Is the CCSD density matrix that of any state? Selenium dioxide (SeO₂) with O1–Se–O2 at 90°, (12e, 9o)

The model geometry is C2v, with these bond lengths in Å: each Se–O 1.60. Angle: O1–Se–O2 115°. From there the angle O1–Se–O2 is set to 90°. H is the Coulomb Hamiltonian of 12 electrons in the 9 natural orbitals of a ¹A₁ CASSCF/def2-SVP solution, with 19 inner orbitals (10 a₁, 1 a₂, 3 b₁, 5 b₂) kept full. This finite model is defined by its integrals in double precision, and its lower bounds say nothing about the continuum.

Orbitals (C2v labels; main atomic weights):
1 (a₁): mixed; O 2p 79%, Se 4p 15%
2 (b₂): in-plane π(Se–O); O 2p 82%, Se 4p 15%
3 (b₁): π(Se–O); Se 4p 53%, O 2p 46%
4 (b₂): σ(Se–O); O 2p 79%, Se 4p 18%
5 (a₁): mixed; O 2p 74%, Se 4p 22%
6 (a₂): nonbonding π; O 2p 98%
7 (b₁): π*(Se–O); O 2p 53%, Se 4p 45%
8 (b₂): σ*(Se–O); Se 4p 59%, O 2p 30%
9 (a₁): σ*(Se–O); Se 4p 39%, O 2p 28%

The determinant Φ with occupations |222222000⟩ lies at −2548.9558 hartree. E is H's lowest singlet eigenvalue, in millihartree (mEh) from there, and −E will be called the correlation energy. Which positivity conditions do the CCSD moments break, and does that take the CCSD energy below E?

Energy bounds are rounded outwards (lower ones down, upper ones up), and the Hartree–Fock, MP2, CCSD and CCSD(T) energies towards E. The bounds' gaps, and the percentages that follow, come from the printed numbers.

⟨H⟩ is linear in the one- and two-electron density matrices (the moments), so its minimum under conditions that every state obeys is a lower bound, here certified in interval arithmetic. The minimizing moments are called the optimum. With annihilators a, occupations n = a†a and their total N, ⟨B†B⟩ ≥ 0 for any linear combination B of monomials aa (D), a†a† (Q) or a†a (G). For aaa (T1) or a†aa (T2), the three-electron terms cancel in ⟨B†B + BB†⟩ ≥ 0. The moments are spin-invariant, and obey the sum rules ⟨X(N − 12)⟩ = ⟨XS_z⟩ = 0 for X = 1 or a†a.

Full CI (666 ¹A₁ functions) gives a state Ψ with the leading weights |222222000⟩ 0.875, |222220200⟩ 0.043, |222211110⟩ 0.016, |222121101⟩ 0.011, |220222200⟩ 0.0055, |222112011⟩ 0.0055. Ψ proves E ≤ −172.634 and is numerically exact, so a lower bound's gap to that is its own slack. MP2, CCSD (iterated from the CISD amplitudes) and CCSD(T) are floating-point values for the same H, on the restricted Hartree–Fock solution that Φ relaxes to. Its HOMO–LUMO gap is 0.49 hartree. In mEh from Φ, it lies at −7.459, MP2 at −160.819, CCSD at −157.853 and CCSD(T) at −172.706.

The CCSD moments are symmetrized matrix elements between its left (Λ) and right states. They obey the sum rules and give its energy, but since the two states differ, squares need not be positive. Like the optima, they are uncertified. In this selection, n with no arrow counts both spins, and S is an orbital's spin.
rounded mean of | Ψ | CCSD | DQG+T1+T2 | DQG
n₁ | 1.991 | 1.994 | 1.990 | 1.985
n₂ | 1.981 | 1.988 | 1.980 | 1.972
n₃ | 1.969 | 1.980 | 1.968 | 1.962
n₄ | 1.964 | 1.969 | 1.963 | 1.957
n₅ | 1.959 | 1.968 | 1.958 | 1.952
n₆ | 1.870 | 1.901 | 1.868 | 1.855
n₇ | 0.161 | 0.119 | 0.165 | 0.200
n₈ | 0.059 | 0.044 | 0.061 | 0.065
n₉ | 0.045 | 0.037 | 0.047 | 0.053
a†₇↑a†₇↓a₆↓a₆↑ | −0.200 | −0.185 | −0.201 | −0.221
a†₇↑a†₇↓a₃↓a₃↑ | −0.072 | −0.062 | −0.073 | −0.081
a†₈↑a†₈↓a₅↓a₅↑ | −0.059 | −0.058 | −0.061 | −0.070
S₆·S₇ | −0.022 | −0.017 | −0.022 | −0.017
S₅·S₈ | −0.017 | −0.012 | −0.017 | −0.016

An eigenvalue is the least value of a condition's mean square over B with coefficients of norm 1. For the CCSD moments:
condition | eigenvalue | its operator B
D | −0.00012 | 0.71 a₈↓a₇↑ + 0.71 a₈↑a₇↓ + …
Q | −0.00036 | 0.92 a†₆↑a†₆↓ + 0.29 a†₃↑a†₃↓ + 0.20 a†₇↑a†₇↓ − 0.10 a†₅↑a†₅↓ + …
G | −0.00044 | 0.55 a†₂↑a₈↑ + 0.55 a†₂↓a₈↓ − 0.27 a†₄↑a₈↑ − 0.27 a†₄↓a₈↓ + 0.26 a†₅↑a₉↑ + …
T1 | −0.00013 | 0.53 a₈↑a₇↓a₂↑ + 0.42 a₈↑a₇↓a₄↑ − 0.33 a₈↓a₇↑a₂↑ − 0.32 a₇↓a₇↑a₃↑ − 0.26 a₈↓a₇↑a₄↑ + …
T2 | −0.0010 | 0.42 n₇↓a₇↑ + 0.27 n₈↓a₇↑ + 0.26 n₈↑a₇↑ − 0.25 a†₅↑a₈↑a₆↑ − 0.23 n₆↑a₇↑ + …

CCSD violates Q, for example on orbitals 6 [nonbonding π] and 7 [π*(Se–O)]. Take B₁ = a†₇↑a†₇↓ and B₂ = a†₆↑a†₆↓.
rounded mean of | Ψ | CCSD
B₁†B₁ = (1−n₇↑)(1−n₇↓) = 1 − n₇↑ − n₇↓ + n₇↑n₇↓ | 0.89711 | 0.92223
B₂†B₂ = (1−n₆↑)(1−n₆↓) = 1 − n₆↑ − n₆↓ + n₆↑n₆↓ | 0.04697 | 0.03698
B₁†B₂ = a₇↓a₇↑a†₆↑a†₆↓ = a†₆↑a†₆↓a₇↓a₇↑ | −0.19994 | −0.18519
In the last column the cross term's size exceeds the Cauchy–Schwarz limit √(0.92223×0.03698) = 0.18467. For B = B₁ + 5B₂, ⟨B†B⟩ = 0.92223 + 25×0.03698 − 10×0.18519 = −0.00517, against 0.07196 in Ψ.

CCSD violates G, for example on orbitals 5 [mixed], 6 [nonbonding π], 7 [π*(Se–O)] and 8 [σ*(Se–O)]. Take B₁ = a†₇↑a₅↓, B₂ = a†₅↑a₇↓ and B₃ = a†₆↑a₈↓.
rounded mean of | Ψ | CCSD
B₁†B₁ = n₅↓(1−n₇↑) = n₅↓ − n₅↓n₇↑ | 0.90783 | 0.92925
B₂†B₂ = (1−n₅↑)n₇↓ = n₇↓ − n₅↑n₇↓ | 0.00859 | 0.00495
B₃†B₃ = (1−n₆↑)n₈↓ = n₈↓ − n₆↑n₈↓ | 0.00807 | 0.00418
B₁†B₂ = a†₅↓a₇↑a†₅↑a₇↓ = −a†₅↑a†₅↓a₇↓a₇↑ | 0.01450 | 0.01524
B₁†B₃ = a†₅↓a₇↑a†₆↑a₈↓ = a†₅↓a†₆↑a₈↓a₇↑ | −0.06887 | −0.06214
B₂†B₃ = a†₇↓a₅↑a†₆↑a₈↓ = −a†₆↑a†₇↓a₈↓a₅↑ | −0.00182 | −0.00176
For B = B₁ + 2B₂ + 15B₃, the last column gives ⟨B†B⟩ = 0.92925 + 4×0.00495 + 225×0.00418 + 4×0.01524 − 30×0.06214 − 60×0.00176 = −0.01929, against 0.64064 in Ψ.

CCSD violates T1, for example on orbitals 2 [in-plane π(Se–O)], 3 [π(Se–O)], 4 [σ(Se–O)], 6 [nonbonding π], 7 [π*(Se–O)] and 8, 9 [σ*(Se–O)]. Take B₁ = a₆↑a₃↑a₂↑, B₂ = a₆↑a₄↑a₃↑, B₃ = a₉↑a₇↑a₃↑ and B₄ = a₈↑a₇↑a₆↑ (braces are anticommutators).
rounded mean of | Ψ | CCSD
{B₁†, B₁} = n₂↑n₃↑n₆↑ + (1−n₂↑)(1−n₃↑)(1−n₆↑) = 1 − n₂↑ − n₃↑ − n₆↑ + n₂↑n₃↑ + n₂↑n₆↑ + n₃↑n₆↑ | 0.913150 | 0.935399
{B₂†, B₂} = n₃↑n₄↑n₆↑ + (1−n₃↑)(1−n₄↑)(1−n₆↑) | 0.906603 | 0.927093
{B₃†, B₃} = n₃↑n₇↑n₉↑ + (1−n₃↑)(1−n₇↑)(1−n₉↑) | 0.004607 | 0.002178
{B₄†, B₄} = n₆↑n₇↑n₈↑ + (1−n₆↑)(1−n₇↑)(1−n₈↑) | 0.003197 | 0.001634
{B₁†, B₂} = −[n₃↑n₆↑ − (1−n₃↑)(1−n₆↑)]a†₂↑a₄↑ = (1 − n₃↑ − n₆↑)a†₂↑a₄↑ | 0.000217 | 0.000580
{B₁†, B₃} = −[n₃↑ + (1−n₃↑)]a†₂↑a†₆↑a₉↑a₇↑ = −a†₂↑a†₆↑a₉↑a₇↑ | 0.018249 | 0.014228
{B₁†, B₄} = [n₆↑ + (1−n₆↑)]a†₂↑a†₃↑a₈↑a₇↑ = a†₂↑a†₃↑a₈↑a₇↑ | 0.031551 | 0.026393
{B₂†, B₃} = [n₃↑ + (1−n₃↑)]a†₄↑a†₆↑a₉↑a₇↑ = a†₄↑a†₆↑a₉↑a₇↑ | 0.043335 | 0.041069
{B₂†, B₄} = [n₆↑ + (1−n₆↑)]a†₃↑a†₄↑a₈↑a₇↑ = a†₃↑a†₄↑a₈↑a₇↑ | −0.023271 | −0.022847
{B₃†, B₄} = [n₇↑ + (1−n₇↑)]a†₃↑a†₉↑a₈↑a₆↑ = a†₃↑a†₉↑a₈↑a₆↑ | −0.000780 | −0.000837
For B = 4B₁ + 3B₂ − 110B₃ − 74B₄, the last column gives ⟨B†B + BB†⟩ = 16×0.935399 + 9×0.927093 + 12100×0.002178 + 5476×0.001634 + 24×0.000580 − 880×0.014228 − 592×0.026393 − 660×0.041069 + 444×0.022847 − 16280×0.000837 = −0.107403, against 30.322019 in Ψ.

The lower bounds L are:
conditions | L | gap over −E | seconds
DQ | −1105.031 | 540% | 0.2
DQG | −187.425 | 8.6% | 0.3
DQG+T1 | −185.326 | 7.4% | 0.7
DQG+T1+T2 | −173.972 | 0.78% | 4.4
Each comes with an identity ⟨H⟩ − L = a sum of squares, which holds for any moments that obey the sum rules. Split by condition, the certificates found give, in mEh:
certificate | moments | D | Q | G | T1 | T2 | rounding | ⟨H⟩ − L
DQ | Ψ | 184.010 | 748.386 | – | – | – | 0.001 | 932.397
DQ | CCSD | 175.945 | 771.233 | – | – | – | 0.000 | 947.178
DQG | Ψ | 0.440 | 4.882 | 9.469 | – | – | 0.000 | 14.791
DQG | CCSD | 0.355 | 6.221 | 22.995 | – | – | 0.001 | 29.572
DQG+T1 | Ψ | 0.000 | 3.365 | 6.545 | 2.781 | – | 0.001 | 12.692
DQG+T1 | CCSD | 0.000 | 4.365 | 20.706 | 2.403 | – | −0.001 | 27.473
DQG+T1+T2 | Ψ | 0.000 | 0.044 | 0.409 | 0.000 | 0.883 | 0.002 | 1.338
DQG+T1+T2 | CCSD | 0.000 | 0.143 | 2.387 | 0.000 | 13.588 | 0.001 | 16.119

CCSD is at least 14.781 mEh above E (about 8.6% of −E), although no state has its moments. CCSD(T) lies within the last pair of printed bounds, which do not say on which side of E it is. MP2 is at least 11.815 mEh above E (about 6.8% of −E).